Rydberg blockade on a king's graph with vacancies (35 atoms), at detuning Δ = 2

35 atoms sit on a square grid of spacing 1 (dots are empty):
  1  2  3  4  .  5  .
  6  .  7  8  9 10 11
 12  .  .  . 13 14 15
 16  .  .  . 17 18  .
 19 20 21  . 22 23  .
 24 25  . 26 27 28  .
 29 30 31 32 33 34 35
A radius of 1.6 blockades 79 pairs. No such pair may be doubly excited. In units of half the Rabi frequency, H = −Σ σˣᵢ − Δk on the allowed configurations, where k counts excited atoms and Δ = 2. Bound the lowest energy E₀.

Bounds, including those on Hψ/ψ, ⟨k⟩ and the cliques' levels, are rounded outwards (lower ones down, upper ones up) unless marked ≈. Widths come from the printed bounds.

Keeping the blockade only inside the cliques {1,2,6}, {3,4,7,8}, {5}, {9,13}, {10,11,14,15}, {12}, {16,19,20}, {17,18,22,23}, {21}, {24,25,29,30}, {26,31,32}, {27,28,33,34}, {35} enlarges the space, which can only lower the energy. Each clique is then a superatom whose drive grows as √size, with lowest level −(2 + √(4 + 4×4))/2 > −3.237, −(2 + √(4 + 4×3))/2 = −3, −(2 + √(4 + 4×2))/2 > −2.733 and −(2 + √(4 + 4×1))/2 > −2.415, so E₀ ≥ −5×3.237 − 3×3 − 2.733 − 4×2.415 = −37.578.

Off-diagonal elements are ≤ 0, so E₀ ≥ min Hψ/ψ for any ψ > 0 (Barta). The N(k) configurations with k excitations leave at most F(k) atoms free to be excited. Take ψ = 1ᵏ. Then Hψ/ψ (last column) is lowest for an excited set that leaves the most free:
k | N | F | −k − 2k − F ≥
0 | 1 | 35 | −35
1 | 35 | 32 | −35
2 | 516 | 30 | −36
3 | 4197 | 27 | −36
4 | 20,757 | 24 | −36
5 | 65,021 | 22 | −37
6 | 130,691 | 20 | −38
7 | 167,641 | 17 | −38
8 | 134,571 | 15 | −39
9 | 65,710 | 11 | −38
10 | 18,953 | 8 | −38
11 | 3070 | 5 | −38
12 | 252 | 3 | −39
13 | 8 | 0 | −39
So this ψ gives E₀ ≥ −39.00. From above, ψ = 2.8ᵏ weights the rows by N×7.84ᵏ, mostly k = 8 (3.0%), k = 9 (11.4%), k = 10 (25.8%), k = 11 (32.8%), k = 12 (21.1%) and k = 13 (5.3%). The unrounded weights give ⟨k⟩ ≥ 10.718, so E₀ ≤ −(2 + 2/2.8)⟨k⟩ ≤ −29.09.

Now let ψ be any function of k. Barta gives E₀ ≥ −38.24 if every ratio r(k) = ψ(k+1)/ψ(k) has F(k)r(k) ≤ 38.24 − 2k − k/r(k−1). Rounding each down:
  r(0) = 38.24/35 → 1.0925
  r(1) = (38.24 − 2 − 1/1.0925)/32 → 1.1038
  r(2) = (38.24 − 4 − 2/1.1038)/30 → 1.0809
  r(3) = (38.24 − 6 − 3/1.0809)/27 → 1.0912
  r(4) = (38.24 − 8 − 4/1.0912)/24 → 1.1072
  r(5) = (38.24 − 10 − 5/1.1072)/22 → 1.0783
  r(6) = (38.24 − 12 − 6/1.0783)/20 → 1.0337
  r(7) = (38.24 − 14 − 7/1.0337)/17 → 1.0275
  r(8) = (38.24 − 16 − 8/1.0275)/15 → 0.9636
  r(9) = (38.24 − 18 − 9/0.9636)/11 → 0.9909
  r(10) = (38.24 − 20 − 10/0.9909)/8 → 1.0185
  r(11) = (38.24 − 22 − 11/1.0185)/5 → 1.0879
  r(12) = (38.24 − 24 − 12/1.0879)/3 → 1.0698
and finally 38.24 − 26 − 13/1.0698 ≈ 0.088 ≥ 0. This is a tridiagonal eigenproblem with squared off-diagonals (k+1)F(k) = 35, 64, 90, 108, 120, 132, 140, 136, 135, 110, 88, 60, 39. Rayleigh's upper bound replaces F(k) by its mean (k+1)N(k+1)/N(k), giving 35, 59.0, 73.2, 79.1, 78.3, 72.4, 62.9, 51.4, 39.6, 28.8, 19.6, 11.8, 5.37.

Barta's and Rayleigh's bounds, each optimized separately, with parameters counted after symmetry and widths relative to the 6.5025 that driving provably gains below −26:
  ψ(k), from the two tridiagonal eigenvalues (13 parameters): [−38.2377, −29.2847], 138%
  a factor per excited atom (34 parameters, 11 s): [−34.7306, −32.4727], 35%
  eigenvector (all 611,423 configurations, 6 s): [−32.5026, −32.5025]

With 34 parameters, the ψ found by minimizing ⟨H⟩ has min Hψ/ψ ≈ −53.81, while Barta's best ψ has ⟨H⟩ ≈ −31.67.

Eigenvectors also give E₀ ≥ −29.8826 at Δ = 1.75 and −35.2197 at 2.25. By concavity in Δ, the ground state's ⟨k⟩ lies between 4(32.5025 − 29.8826) = 10.4796 and 4(35.2197 − 32.5025) = 10.8688.